Frustrating spins 1/2 on a polyhedron of 12 triangles and 2 quadrilaterals

All 10 sites have spin s = 1/2. H = Σ J Sᵢ·Sⱼ over 22 bonds:
J = 1 on 1–2, 1–3, 1–5, 2–4, 3–4, 3–6, 4–5, 4–7, 4–9, 5–6, 6–7, 6–8, 6–9, 7–10, 8–10, 9–10
J = x on 2–3, 2–5, 3–9, 5–7, 7–8, 8–9
As x rises from 0, bound the first point x* at which the ground state's total spin changes.

Bounds are rounded outwards (lower ones down, upper ones up), and the intercepts and slopes of the states' lines are rounded up. Percentages come from the printed bounds.

Write H = A + xB. For x ≤ 0, Lieb–Mattis applies to the sublattices {1,4,6,10} and {2,3,5,7,8,9}, of spins 4×1/2 = 2 and 6×1/2 = 3, so S = 1. Let E be the lowest energy with S = 1, and F that of the other 5 sectors. Certified diagonalization (<0.1 s) gives, at x = 0:
S | multiplets | energy ≥ | slope ⟨B⟩ ≤
0 | 42 | −5.086 | 0.774
1 | 90 | −5.822 | 1.396
2 | 75 | −4.409 | 1.421
3 | 35 | −2.482 | 1.440
4 | 9 | 0.323 | 1.453
The one sector left out has energy ≥ 3.999.

Split B into solvable pieces, with S(…) summing spins:
  0.5 S₂·S(3,5) ≥ −0.5×(1/2)×(1 + 1) = −0.5; likewise S₈·S(7,9)
  0.5 S₃·S(2,9) ≥ −0.5×(1/2)×(1 + 1) = −0.5; likewise S₅·S(2,7), S₇·S(5,8) and S₉·S(3,8)
Pairs in several pieces get their full J: 2×0.5 = 1 on 2–3, 3–9 (and pairs equivalent by symmetry). So B ≥ −2×0.5 − 4×0.5 = −3. By Weyl, F ≥ −5.086 − 3x while E's state at x = 0 gives E ≤ −5.821 + 1.396x, so x* ≥ 0.735/4.396 ≥ 0.167.

E and F are concave, so they lie above their chords and below their states' lines ⟨A⟩ + x⟨B⟩. The spin holds while one of E's lines is under F's chords, and has changed once one of F's lines is under E's chords. A coarse scan first finds the spin changed at x = 1, so start there.
x = 1: E ≥ −4.728 with line −2.934 − 1.792x, and F ≥ −5.157 (S = 0) with line −4.247 − 0.909x.
  −5.821 + 1.396x minus F's chord is −0.735 at 0 and 0.732 at 1, so x* ≥ 1×0.735/1.467 ≥ 0.50.
  −4.247 − 0.909x minus E's chord is 1.575 at 0 and −0.428 at 1, so x* ≤ 1×1.575/2.003 ≤ 0.79.
x = 0.6: E ≥ −5 with line −5.796 + 1.329x, and F ≥ −4.884 (S = 0) with line −4.633 − 0.416x.
  [0, 0.6] is safe: at worst, at 0.6, −4.998 < −4.884.
  −5.796 + 1.329x minus F's chord is −0.1146 at 0.6 and 0.69 at 1, so x* ≥ 0.6 + 0.4×0.1146/0.8046 ≥ 0.656.
  −4.633 − 0.416x minus E's chord is 0.1174 at 0.6 and −0.321 at 1, so x* ≤ 0.6 + 0.4×0.1174/0.4384 ≤ 0.708.
x = 0.73: E ≥ −4.83 with line −5.765 + 1.283x, and F ≥ −4.952 (S = 0) with line −4.503 − 0.613x.
  −5.796 + 1.329x minus F's chord is −0.1146 at 0.6 and 0.12617 at 0.73, so x* ≥ 0.6 + 0.13×0.1146/0.24077 ≥ 0.6618.
  −4.503 − 0.613x minus E's chord is 0.1292 at 0.6 and −0.12049 at 0.73, so x* ≤ 0.6 + 0.13×0.1292/0.24969 ≤ 0.6673.
x = 0.665: E ≥ −4.9136 with line −5.7847 + 1.31x, and F ≥ −4.9145 (S = 0) with line −4.5633 − 0.5279x.
  −5.7847 + 1.31x minus F's chord is −0.1147 at 0.6 and 0.00095 at 0.665, so x* ≥ 0.6 + 0.065×0.1147/0.11565 ≥ 0.6644.
  −4.5633 − 0.5279x minus E's chord is 0.11996 at 0.6 and −0.0007535 at 0.665, so x* ≤ 0.6 + 0.065×0.11996/0.1207135 ≤ 0.6646.

So 0.6644 ≤ x* ≤ 0.6646. The width is 0.030% of the lower end, and Weyl's bound reached 25% of that end. To first order in x, S = 0 would cross at (−5.086 + 5.822)/(1.396 − 0.774) ≈ 1.18. Classical spins start to cant near 0.600. Further diagonalization finds a ground state with S = 0 at x = 0.666, 1, 1.5, 2, 3, 5 and 10.